Rydberg blockade on a king's graph with vacancies (21 atoms), at detuning Δ = 4

21 atoms sit on a square grid of spacing 1 (dots are empty):
  1  2  3  4  5  6
  7  8  9  . 10 11
 12 13 14  . 15  .
 16 17  . 18 19  .
 20  .  .  . 21  .
A radius of 1.6 blockades 46 pairs. No such pair may be doubly excited. In units of half the Rabi frequency, H = −Σ σˣᵢ − Δk on the allowed configurations, where k counts excited atoms and Δ = 4. Bound the lowest energy E₀.

Bounds, including those on Hψ/ψ, ⟨k⟩ and the cliques' levels, are rounded outwards (lower ones down, upper ones up). Widths come from the printed bounds.

Keeping the blockade only inside the cliques {1,2,7,8}, {3,4,9}, {5,6,10,11}, {12,13,16,17}, {14}, {15,18,19}, {20}, {21} enlarges the space, which can only lower the energy. Each clique is then a superatom whose drive grows as √size, with lowest level −(4 + √(16 + 4×4))/2 > −4.829, −(4 + √(16 + 4×3))/2 > −4.646 and −(4 + √(16 + 4×1))/2 > −4.237, so E₀ ≥ −3×4.829 − 2×4.646 − 3×4.237 = −36.49.

Off-diagonal elements are ≤ 0, so E₀ ≥ min Hψ/ψ for any ψ > 0 (Barta). The N(k) configurations with k excitations leave at most F(k) atoms free to be excited. Take ψ = 1.74ᵏ. Then Hψ/ψ (last column) is lowest for an excited set that leaves the most free:
k | N | such a set | its free atoms | F | −k/1.74 − 4k − 1.74F ≥
0 | 1 | {} | {1…21} | 21 | −36.54
1 | 21 | {20} | {1…15,18,19,21} | 18 | −35.9
2 | 164 | {15,21} | {1…9,12,13,14,16,17,20} | 15 | −35.25
3 | 602 | {6,15,21} | {1,2,3,4,7,8,9,12,13,14,16,17,20} | 13 | −36.35
4 | 1081 | {4,6,15,21} | {1,2,7,8,12,13,14,16,17,20} | 10 | −35.7
5 | 902 | {1,3,12,14,20} | {5,6,10,11,15,19,21} | 7 | −35.06
6 | 332 | {1,3,12,14,20,21} | {5,6,10,11,15} | 5 | −36.15
7 | 58 | {1,3,12,14,15,20,21} | {5,6} | 2 | −35.51
8 | 4 | {1,3,5,12,14,15,20,21} | {} | 0 | −36.6
So this ψ gives E₀ ≥ −36.60. From above, ψ = 7.1ᵏ weights the rows by N×50.41ᵏ, mostly k = 6 (2.5%), k = 7 (21.8%) and k = 8 (75.6%). The unrounded weights give ⟨k⟩ ≥ 7.7289, so E₀ ≤ −(4 + 2/7.1)⟨k⟩ ≤ −33.09.

Now let ψ be any function of k. Barta gives E₀ ≥ −35.99 if every ratio r(k) = ψ(k+1)/ψ(k) has F(k)r(k) ≤ 35.99 − 4k − k/r(k−1). Rounding each down:
  r(0) = 35.99/21 → 1.7138
  r(1) = (35.99 − 4 − 1/1.7138)/18 → 1.7448
  r(2) = (35.99 − 8 − 2/1.7448)/15 → 1.7895
  r(3) = (35.99 − 12 − 3/1.7895)/13 → 1.7164
  r(4) = (35.99 − 16 − 4/1.7164)/10 → 1.7659
  r(5) = (35.99 − 20 − 5/1.7659)/7 → 1.8797
  r(6) = (35.99 − 24 − 6/1.8797)/5 → 1.7596
  r(7) = (35.99 − 28 − 7/1.7596)/2 → 2.0059
and finally 35.99 − 32 − 8/2.0059 ≈ 0.0018 ≥ 0. This is a tridiagonal eigenproblem with squared off-diagonals (k+1)F(k) = 21, 36, 45, 52, 50, 42, 35, 16. Rayleigh's upper bound replaces F(k) by its mean (k+1)N(k+1)/N(k), giving 21, 2²×164/21 ≈ 31.2, 3²×602/164 ≈ 33.0, 4²×1081/602 ≈ 28.7, 5²×902/1081 ≈ 20.9, 6²×332/902 ≈ 13.3, 7²×58/332 ≈ 8.56, 8²×4/58 ≈ 4.41.

Barta's and Rayleigh's bounds, each optimized separately, with parameters counted after symmetry and widths relative to the 2.2488 that driving provably gains below −32:
  ψ(k), from the two tridiagonal eigenvalues (8 parameters): [−35.9893, −33.0971], 129%
  a factor per excited atom (21 parameters, 0.3 s): [−34.7337, −34.2026], 24%
  × a function of k (28 parameters, 0.3 s): [−34.5854, −34.2029], 17%
  × a factor per free atom (45 parameters, 3 s): [−34.2831, −34.2439], 1.7%
  × pair factors at distance 2 in the blockade graph (86 parameters, 9 s): [−34.2778, −34.2441], 1.5%
  eigenvector (all 3165 configurations): [−34.2489, −34.2488]

Eigenvectors also give E₀ ≥ −32.3801 at Δ = 3.75 and −36.1309 at 4.25. By concavity in Δ, the ground state's ⟨k⟩ lies between 4(34.2488 − 32.3801) = 7.4748 and 4(36.1309 − 34.2488) = 7.5284. So a measurement finds one of the 4 maximum independent sets with probability ≥ ⟨k⟩ − 7 ≥ 0.4748 (numerically 0.60).